Ground-state bootstrap of a Fermi–Pasta–Ulam–Tsingou chain with fixed ends

On the whole of ℝ², with ħ = 1, H = ½(p_x² + p_y²) + V and
  V = [x⁴ + (y − x)⁴ + y⁴] + x².
Bound the ground energy E₀ on both sides.

Bounds, including derived ones, are rounded outwards (lower ones down, upper ones up). Widths, growth factors and percentages come from the printed numbers, and keep two significant digits.

Expanded, V = 2x⁴ − 4x³y + 6x²y² − 4xy³ + 2y⁴ + x². The ground state is invariant under (x, y) → (−x, −y). The partial derivatives of V are
  V_x = 8x³ − 12x²y + 12xy² − 4y³ + 2x
  V_y = −4x³ + 12x²y − 12xy² + 8y³
Stationarity, ⟨[H, O]⟩ = 0, gives
  O = xp_x: ⟨p_x²⟩ = 8⟨x⁴⟩ − 12⟨x³y⟩ + 12⟨x²y²⟩ − 4⟨xy³⟩ + 2⟨x²⟩
  O = yp_y: ⟨p_y²⟩ = −4⟨x³y⟩ + 12⟨x²y²⟩ − 12⟨xy³⟩ + 8⟨y⁴⟩
  O = xp_y − yp_x: −4⟨x⁴⟩ + 4⟨x³y⟩ − 4⟨xy³⟩ + 4⟨y⁴⟩ − 2⟨xy⟩ = 0
So E₀ = ⟨ε⟩, with ε = 6x⁴ − 12x³y + 18x²y² − 12xy³ + 6y⁴ + 2x².

Every state has ⟨O†O⟩ ≥ 0, and the ground state also has ⟨O†[H, O]⟩ ≥ 0, as O cannot lower its energy. For O = ∂_x + W, with a polynomial W, these are ⟨P⟩ ≥ 0 and ⟨N⟩ ≥ 0, where
  P = xV_x + W² − W_x, N = ½V_xx − 2WV_x + 0.5|∇W|², and likewise in the other variables.

From below:
  O = ∂_x + 2.3x − 0.4y: P₁ = 8x⁴ − 12x³y + 12x²y² − 4xy³ + 7.29x² − 1.84xy + 0.16y² − 2.3
  O = ∂_y − 0.4x + 1.9y: P₂ = −4x³y + 12x²y² − 12xy³ + 8y⁴ + 0.16x² − 1.52xy + 3.61y² − 1.9
  ε − 0.5P₁ − 0.5P₂ = 2x⁴ − 4x³y + 6x²y² − 4xy³ + 2y⁴ − 1.725x² + 1.68xy − 1.885y² + 2.1
This equals 1.6 + vᵀGv, where the positive pivots of G's Gaussian elimination show that it is a sum of squares:
  v = (y², xy, x², 1), G = [2, −2, 1.8, −0.9425; −2, 2.4, −2, 0.84; 1.8, −2, 2, −0.8625; −0.9425, 0.84, −0.8625, 0.5], pivots ≈ 2.0, 0.40, 0.28, 0.014
Hence E₀ ≥ 1.6.

From above:
  O = ∂_x + 3.28x − 0.052y: N₃ = −52.48x⁴ + 79.552x³y − 79.968x²y² + 27.488xy³ − 0.416y⁴ − 1.12x² − 11.792xy + 6y² + 6.380552
  O = ∂_y − 0.052x + 3.21y: N₄ = −0.416x⁴ + 26.928x³y − 78.288x²y² + 77.872xy³ − 51.36y⁴ + 6x² − 12xy + 12y² + 5.153402
  −ε − 0.16N₃ − 0.16N₄ = 2.46336x⁴ − 5.0368x³y + 7.32096x²y² − 4.8576xy³ + 2.28416y⁴ − 2.7808x² + 3.80672xy − 2.88y² − 1.84543264
This equals −2.9 + vᵀGv:
  v = (y², xy, x², 1), G = [2.28416, −2.4288, 1.7, −1.44; −2.4288, 3.92096, −2.5184, 1.90336; 1.7, −2.5184, 2.46336, −1.3904; −1.44, 1.90336, −1.3904, 1.05456736], pivots ≈ 2.3, 1.3, 0.82, 0.025
Hence E₀ ≤ 2.9.

Give weight 1 to x and y and weight 2 to each momentum. Both conditions, for all O up to a total weight, and stationarity, for products of two such O, form a semidefinite program in the moments. Its least and greatest ⟨H⟩ bound E₀, and its duals are checked exactly. The width between the bounds is relative to the zero-point energy, E₀ − min V ≈ 2.01.

constraints | free moments | lower | upper | width | seconds
⟨V⟩ with position moments only | 8 | 0 | none | — | 0.02
weight 2, without ⟨O†[H, O]⟩ ≥ 0 | 7 | 1.68 | none | — | 0.02
weight 2 (8 operators) | 7 | 1.68 | 2.42 | 0.37 | 0.04
weight 3 (16 operators) | 15 | 2.0085 | 2.031 | 0.011 | 0.07
weight 4 (30 operators) | 24 | 2.0110141 | 2.01115 | 6.8×10⁻⁵ | 0.2
weight 5 (50 operators) | 39 | 2.01101974 | 2.01101987 | 6.5×10⁻⁸ | 0.6

Trial states give E₀ ≤ 2.14 (Hartree product) and E₀ ≤ 2.01101977 (44 oscillator states a variable). The bootstrap's upper bound passes the first at weight 3.

With constraints left out at weight 4, each bound's distance from the opposite end of the best interval, [2.01101974, 2.01101977], grows by the factor in brackets:

restriction | lower | upper
no product of two momenta | 2.010945 (×13) | 2.01122 (×1.5)
⟨O†O⟩ only without momenta | 1.87 (×25000) | 2.023 (×92)
⟨O†[H, O]⟩ ≥ 0 only to weight 3, stationarity kept | 2.0085 (×440) | 2.031 (×150)
⟨O†O⟩ only to weight 3 | 2.0097 (×230) | 2.0148 (×29)
no O of weight 4 acts on x | 2.01049 (×93) | 2.027 (×120)

The same constraints bound other means. The further columns are uncertified.

mean of | certified at weight 4 | a loose optimum at weight 2, without ⟨O†[H, O]⟩ ≥ 0 | Hartree product state
x² | [0.20055, 0.20060] | 0.22 | 0.17
y² | [0.23069, 0.23076] | 0.28 | 0.20
xy | [0.05783, 0.05788] | 0.052 | 0 within 10⁻⁴
x⁴ | [0.11438, 0.11442] | 0.090 | 0.086
p_x² | [1.35867, 1.35879] | 1.17 | 1.45

O = 0.8x + y − 0.03x³ − 0.04x²y − 0.06xy² has zero mean, ⟨O[H, O]⟩ ≤ 0.7781 and ⟨O²⟩ ≥ 0.4291, so E₁ − E₀ ≤ 1.814 (diagonalization gives 1.809). The variance of x is at least 0.2, so the dipole sum rule makes its polarizability at least 4 × 0.2² ≥ 0.160. A Gaussian with variances 0.17 and 0.19 gives E₀ ≤ 2.147, above the best upper bound by 6.8% of the zero-point energy.